A metal ion with 11 nuclei, in a field

An electron spin 1/2 has H = 200 Sᶻ + Σ A S·I (model values, MHz) with 1 × ⁵¹V (I = 7/2, A = 20), 4 × ¹⁴N (I = 1, A = 6), 2 × ¹H (I = 1/2, A = 4) and 4 × ¹⁹F (I = 1/2, A = 3). Bound the lowest energy E at M = Sᶻ + Σ Iᶻ = −4, 0 and 8.

Bounds are rounded outwards (lower ones down, upper ones up), and the pieces' minima and the coefficients in Hψ/ψ are rounded down. Gains and percentages come from the printed bounds.

A star of bonds has no sign problem, so by Perron–Frobenius each group's total spin K is maximal in the lowest state, K = (7/2, 4, 1, 2). Give each a piece A S·K + βSᶻ − μm, with m = Sᶻ + Kᶻ. These sum to H − μM if Σβ = 200 + 3μ, and then E ≥ μM + the sum of their minima. Their lower Breit–Rabi levels are −A/4 − μm − ½√(A²(K+½)² + 2Aβm + β²), or AK/2 ± β/2 − μm in the stretched states m = ±(K+½). With μ = 0, β = (126, 39, 18, 17) gives E ≥ −101.691 − 32.677 − 11.393 − 11.911 = −157.672 at every M.

Barta's bound is E ≥ min Hψ/ψ for any ψ > 0, with the off-diagonal elements made negative. View a group as 2K qubits with n up, and take ψ = Π zⁿ. To the diagonal energy, flip-flops add −Σ|A|z(2K − n)/2 with the electron up, and −Σ|A|n/(2z) with it down.

M = −4. The basis state Sᶻ = −1/2, Kᶻ = (7/2, −4, −1, −2) gives E ≤ −(200 + 20×7/2 − 6×4 − 4×1 − 3×2)/2 = −118. With μ = −7 the minima are:
  A = 20, β = 144, at m = 3: −5 + 21 − ½√(80² + 17280 + 144²) ≥ −89.376
  A = 6, β = 35, at m = −9/2 (stretched): 12 − 17.5 − 31.5 ≥ −37.000
  A = 4, β = −1, at m = −3/2 (stretched): 2 + 0.5 − 10.5 ≥ −8.000
  A = 3, β = 1, at m = −5/2 (stretched): 3 − 0.5 − 17.5 ≥ −15.000
So E ≥ −89.376 − 37.000 − 8.000 − 15.000 + 28 = −121.376. With z = (2.78, 0.283, 0.924, 1), Hψ/ψ is at least:
  electron up, Σn = 6: −163.088 + 37.8n₁ + 3.849n₂ + 3.848n₃ + 3n₄, least at (0, 0, 2, 4): −143.392
  electron down, Σn = 7: −48 − 13.598n₁ − 13.601n₂ − 4.165n₃ − 3n₄, least at (0, 7, 0, 0): −143.207
So E ≥ −143.392 by Barta. Diagonalizing 135 states certifies [−121.3264, −121.3263], with ⟨Kᶻ⟩ ≈ (3.42, −3.94, −1.00, −2.00).

M = 0. The basis state Sᶻ = −1/2, Kᶻ = (7/2, 0, −1, −2) gives E ≤ −(200 + 20×7/2 − 4×1 − 3×2)/2 = −130. With μ = −3 the minima are:
  A = 20, β = 93, at m = 3: −5 + 9 − ½√(80² + 11160 + 93²) ≥ −76.946
  A = 6, β = 80, at m = −1/2: −1.5 − 1.5 − ½√(27² − 480 + 80²) ≥ −43.771
  A = 4, β = 9, at m = −3/2 (stretched): 2 − 4.5 − 4.5 ≥ −7.000
  A = 3, β = 9, at m = −5/2 (stretched): 3 − 4.5 − 7.5 ≥ −9.000
So E ≥ −76.946 − 43.771 − 7.000 − 9.000 = −136.717. With z = (2.8, 2.8, 1, 1), Hψ/ψ is at least:
  electron up, Σn = 10: −225.2 + 38n₁ + 11.4n₂ + 4n₃ + 3n₄, least at (0, 4, 2, 4): −159.6
  electron down, Σn = 11: −48 − 13.572n₁ − 4.072n₂ − 4n₃ − 3n₄, least at (7, 4, 0, 0): −159.292
So E ≥ −159.6 by Barta. Diagonalizing 212 states certifies [−133.962, −133.961], with ⟨Kᶻ⟩ ≈ (3.39, 0.01, −0.95, −1.97).

M = 8. The basis state Sᶻ = −1/2, Kᶻ = (7/2, 4, 1, 0) gives E ≤ −(200 + 20×7/2 + 6×4 + 4×1)/2 = −149. With μ = −1.44 the minima are:
  A = 20, β = 118, at m = 3: −5 + 4.32 − ½√(80² + 14160 + 118²) ≥ −93.530
  A = 6, β = 36, at m = 7/2: −1.5 + 5.04 − ½√(27² + 1512 + 36²) ≥ −26.197
  A = 4, β = 16.68, at m = 1/2: −1 + 0.72 − ½√(6² + 66.72 + 16.68²) ≥ −10.039
  A = 3, β = 25, at m = −1/2: −0.75 − 0.72 − ½√(7.5² − 75 + 25²) ≥ −13.782
So E ≥ −93.530 − 26.197 − 10.039 − 13.782 − 11.52 = −155.068. With z = (9.31, 33.4, 50.6, 67.7), Hψ/ψ is at least:
  electron up, Σn = 18: −2013.9 + 103.1n₁ + 103.2n₂ + 103.2n₃ + 103.05n₄, least at (7, 7, 0, 4): −157.6
  electron down, Σn = 19: −48 − 11.075n₁ − 3.09n₂ − 2.04n₃ − 1.523n₄, least at (7, 8, 2, 2): −157.371
So E ≥ −157.6 by Barta. Diagonalizing 29 states certifies [−151.7623, −151.7622], with ⟨Kᶻ⟩ ≈ (3.49, 3.98, 0.98, 0.04).

Each bound's distance from the upper end of E's enclosure, relative to that end's gain below the basis state. The last two bounds optimize a log ψ that is quadratic in the n's:
M | gain | pieces | Barta | quadratic, lower | quadratic, upper
−4 | 3.3263 | 1.5% | 663% | −121.51 (5.5%) | −121.3246 (0.051%)
0 | 3.961 | 70% | 647% | −135.50 (39%) | −133.936 (0.63%)
8 | 2.7622 | 120% | 211% | −151.95 (6.8%) | −151.7615 (0.025%)